Barta's rule for hard-core bosons on two tetrahedra that share an edge

The bonds ⟨ij⟩ are 1–2, 1–3, 1–4, 2–3, 2–4, 3–4, 3–5, 3–6, 4–5, 4–6, 5–6. N bosons, at most one to a site, have H = Σ [V nᵢnⱼ + t(bᵢ†bⱼ + bⱼ†bᵢ)]. Does Barta's rule, that E₀ ≥ min Hψ/ψ for positive ψ, apply to the lowest level E₀ of the sector named? Enclose that level.
  (a) N = 2; t = 1; V = 8; even under the site swap (1 2)(3 4)(5 6), even under the site swap (1 5)(2 6)(3 4) and even under the site swap (1 6)(2 5)(3 4)
  (b) N = 2; t = 1; V = 1 on 3–4 and −1 elsewhere; even under the site swap (1 2)(3 4)(5 6), even under the site swap (1 5)(2 6)(3 4) and even under the site swap (1 6)(2 5)(3 4)
  (c) N = 2; t = 1 on 3–4 and 2 elsewhere; V = 2 on 1–2, 3–4, 5–6 and −2 elsewhere; even under the site swap (1 2)(3 4)(5 6), even under the site swap (1 5)(2 6)(3 4) and even under the site swap (1 6)(2 5)(3 4)
  (d) N = 2; t = 3; V = 8; even under the site swap (1 2)(3 4)(5 6), even under the site swap (1 5)(2 6)(3 4) and even under the site swap (1 6)(2 5)(3 4)

Bounds are rounded outwards (lower ones down, upper ones up). Percentages come from the rounded numbers as printed.

(a) The amplitudes (with their weights) are ψ₁ on 110000 (2), ψ₂ on 101000 (8), ψ₃ on 100010 (2), ψ₄ on 100001 (2), ψ₅ on 001100 (1). The weight w counts the configurations that share an amplitude, up to a sign. H is symmetric for the squared norm Σ wψ², and ⟨H⟩ = Σ wψ(Hψ)/Σ wψ². Now
  (Hψ)₁ = 8ψ₁ + 4ψ₂
  (Hψ)₂ = ψ₁ + 10ψ₂ + ψ₃ + ψ₄ + ψ₅
  (Hψ)₃ = 4ψ₂ + 2ψ₄
  (Hψ)₄ = 4ψ₂ + 2ψ₃
  (Hψ)₅ = 8ψ₂ + 8ψ₅
The rule needs every off-diagonal element of H to be negative or zero. Around ψ₃ → ψ₂ → ψ₄ → ψ₃ the elements are 4, 1, 2. An odd number are positive, and changing the signs of amplitudes keeps the elements' product. So they cannot all be made negative, and the rule does not apply.

For an upper bound, ψ = (0, 0, 1, −1, 0) has Hψ = (0, 0, −2, 2, 0) and ⟨H⟩ = (−4 − 4)/(2 + 2) = −2. Yet (2, 3, 1, 1, 3) goes to (28, 37, 14, 14, 48), from which the rule would give the false E₀ ≥ 37/3.

Making every off-diagonal element negative can only lower E₀, as replacing ψ by |ψ| shows, and then the rule holds. That matrix maps (1, 2, 11, 11, 2) to (0, −5, −30, −30, 0), so E₀ ≥ −30/11 ≥ −2.7273. Completing squares keeps the signs:
  ⟨ψ|H + 2|ψ⟩ = (4/5)(5ψ₁ + 2ψ₂)² + (2/5)(4ψ₂ + 5ψ₅)² + 4(2ψ₂ + ψ₃ + ψ₄)² + (352/5)ψ₂² ≥ 0,
so E₀ ≥ −2. The bounds meet, so E₀ = −2.

(b) Now
  (Hψ)₁ = −ψ₁ + 4ψ₂
  (Hψ)₂ = ψ₁ + ψ₂ + ψ₃ + ψ₄ + ψ₅
  (Hψ)₃ = 4ψ₂ + 2ψ₄
  (Hψ)₄ = 4ψ₂ + 2ψ₃
  (Hψ)₅ = 8ψ₂ + ψ₅
Around ψ₃ → ψ₂ → ψ₄ → ψ₃ the elements are 4, 1, 2, so again the rule does not apply.

For an upper bound, ψ = (6, −4, 3, 3, 7) has Hψ = (−22, 15, −10, −10, −25) and ⟨H⟩ = (−264 − 480 − 60 − 60 − 175)/(72 + 128 + 18 + 18 + 49) = −1039/285 ≤ −3.6456. Yet (1, 2, 2, 2, 3) goes to (7, 10, 12, 12, 19), from which the rule would give the false E₀ ≥ 5.

With its off-diagonal elements made negative, H maps (7, 6, 9, 9, 9) to (−31, −28, −42, −42, −39), so E₀ ≥ −14/3 ≥ −4.6667. Better,
  ⟨ψ|H + 19/5|ψ⟩ = (8/15)(5ψ₂ + 3ψ₅)² + (4/35)(7ψ₁ + 10ψ₂)² + (2/95)(20ψ₂ + 19ψ₃ + 10ψ₄)² + (18/2755)(20ψ₂ + 29ψ₄)² + (7928/3045)ψ₂² ≥ 0,
so E₀ ≥ −19/5.

Hence −3.8 ≤ E₀ ≤ −3.6456, a gap of 5.8% of the trial energy's depth below the best unsymmetrized configuration (at −1). Numerically (uncertified) E₀ ≈ −3.6481, so the lower bound has 98% of the slack.

(c) Now
  (Hψ)₁ = 2ψ₁ + 8ψ₂
  (Hψ)₂ = 2ψ₁ + ψ₂ + 2ψ₃ + 2ψ₄ + 2ψ₅
  (Hψ)₃ = 8ψ₂ + 4ψ₄
  (Hψ)₄ = 8ψ₂ + 4ψ₃
  (Hψ)₅ = 16ψ₂ + 2ψ₅
Around ψ₃ → ψ₂ → ψ₄ → ψ₃ the elements are 8, 2, 4, so again the rule does not apply.

For an upper bound, ψ = (6, −7, 5, 5, 12) has Hψ = (−44, 49, −36, −36, −88) and ⟨H⟩ = (−528 − 2744 − 360 − 360 − 1056)/(72 + 392 + 50 + 50 + 144) = −1262/177 ≤ −7.1299. Yet (1, 1, 1, 1, 2) goes to (10, 11, 12, 12, 20), from which the rule would give the false E₀ ≥ 10.

With its off-diagonal elements made negative, H maps (3, 4, 6, 6, 6) to (−26, −38, −56, −56, −52), so E₀ ≥ −19/2 = −9.5. Better,
  ⟨ψ|H + 36/5|ψ⟩ = (4/115)(23ψ₁ + 20ψ₂)² + (2/115)(40ψ₂ + 23ψ₅)² + (8/45)(10ψ₂ + 9ψ₃ + 5ψ₄)² + (64/315)(5ψ₂ + 7ψ₄)² + (808/805)ψ₂² ≥ 0,
so E₀ ≥ −36/5.

Hence −7.2 ≤ E₀ ≤ −7.1299, a gap of 1.4% of the trial energy's depth below the best unsymmetrized configuration (at −2). Numerically E₀ ≈ −7.1314, so the lower bound has 98% of the slack.

(d) Now
  (Hψ)₁ = 8ψ₁ + 12ψ₂
  (Hψ)₂ = 3ψ₁ + 14ψ₂ + 3ψ₃ + 3ψ₄ + 3ψ₅
  (Hψ)₃ = 12ψ₂ + 6ψ₄
  (Hψ)₄ = 12ψ₂ + 6ψ₃
  (Hψ)₅ = 24ψ₂ + 8ψ₅
Around ψ₃ → ψ₂ → ψ₄ → ψ₃ the elements are 12, 3, 6, so again the rule does not apply.

For an upper bound, ψ = (0, 0, 1, −1, 0) has Hψ = (0, 0, −6, 6, 0) and ⟨H⟩ = (−12 − 12)/(2 + 2) = −6. Yet (1, 2, 1, 1, 3) goes to (32, 46, 30, 30, 72), from which the rule would give the false E₀ ≥ 23.

With its off-diagonal elements made negative, H maps (2, 3, 9, 9, 4) to (−20, −30, −90, −90, −40), so E₀ ≥ −10. Better,
  ⟨ψ|H + 6|ψ⟩ = (4/7)(7ψ₁ + 6ψ₂)² + (2/7)(12ψ₂ + 7ψ₅)² + 12(2ψ₂ + ψ₃ + ψ₄)² + (352/7)ψ₂² ≥ 0,
so E₀ ≥ −6. The bounds meet, so E₀ = −6.